A ring of 16 squares around 1/2 of a flux quantum

A B · · ·
C D E F G
H I J ○ K
L M N O P

A flux f = 1/2 threads the hole ○, and the lettered unit squares are field-free, with Neumann walls. Bound the lowest eigenvalue λ₁ of the continuum magnetic Laplacian.

Bounds, including those on the difference between two levels, are rounded outwards (lower ones down, upper ones up). Gaps and that difference come from the printed bounds.

For an upper bound, let ψ have constant modulus, and let its phase change only across the strips from the hole to the outside: F, K and O of length 1; HIJ of length 3. They add like resistors, to Σ1/length = 10/3, so λ₁ ≤ π²/(16×10/3) ≤ 0.186.

From below, split ψ into its means on the squares and a remainder, which costs at least π². That gives 1/λ₁ ≤ 1/a + 1/π², where a is the lowest level of the squares' graph Laplacian, with the phase π on NO. Less 0.047, that matrix has these Gaussian pivots:

square | neighbours | diagonal | pivot
A | B C | 1.953 | 1.953
B | A D | 1.953 | 1.441
C | A D H | 2.953 | 2.259
D | B C E I | 3.953 | 2.446
E | D F J | 2.953 | 2.544
F | E G | 1.953 | 1.560
G | F K | 1.953 | 1.312
H | C I L | 2.953 | 2.331
I | D H J M | 3.953 | 2.729
J | E I N | 2.953 | 1.791
K | G P | 1.953 | 1.152
L | H M | 1.953 | 1.346
M | I L N | 2.953 | 1.202
N | J M O | 2.953 | 0.578
O | N P | 1.953 | 0.222
P | K O | 1.953 | 0.013

All 16 are positive, so a > 0.047 and λ₁ ≥ 0.0467. On Crouzeix–Raviart triangles of diameter h:

h | edges | Liu's bound | linear Ritz | gap/Ritz | time
1 | 107 | 0.0521 | 0.0653 | 20% | 9 ms
1/2 | 406 | 0.0552 | 0.0606 | 8.9% | 20 ms
1/4 | 1580 | 0.0566 | 0.0588 | 3.7% | 30 ms
1/8 | 6232 | 0.05727 | 0.05810 | 1.4% | 0.1 s

Given Liu's bound on a higher level, Lehmann–Goerisch with quartic elements encloses two.

f | graph bound | given | λ₁ | λ₂ | strips' bound
1/10 | 0.00335 | λ₃ ≥ 0.666 | 0.004213 to 0.004214 | 0.2908 to 0.2909 | 3π²/4000 ≤ 0.00741
1/5 | 0.0128 | λ₃ ≥ 0.661 | 0.01613 to 0.01614 | 0.2756 to 0.2757 | 3π²/1000 ≤ 0.0297
3/10 | 0.0267 | λ₃ ≥ 0.655 | 0.03324 to 0.03325 | 0.2540 to 0.2541 | 27π²/4000 ≤ 0.0667
2/5 | 0.0405 | λ₃ ≥ 0.651 | 0.05010 to 0.05011 | 0.2334 to 0.2335 | 3π²/250 ≤ 0.119
9/20 | 0.0450 | λ₃ ≥ 0.649 | 0.05565 to 0.05566 | 0.2267 to 0.2268 | 243π²/16000 ≤ 0.150
1/2 | 0.0467 | λ₃ ≥ 0.649 | 0.05767 to 0.05768 | 0.2243 to 0.2244 | 3π²/160 ≤ 0.186

At f = 1/2 they avoid crossing by 0.166 to 0.167, and the lower quartic state has these probabilities, in percent and uncertified:

10.6 10.0    ·    ·    ·
10.1  8.9  6.2  2.8  0.8
 9.6  8.4  6.4    ○  0.1
 9.3  8.0  5.7  2.5  0.6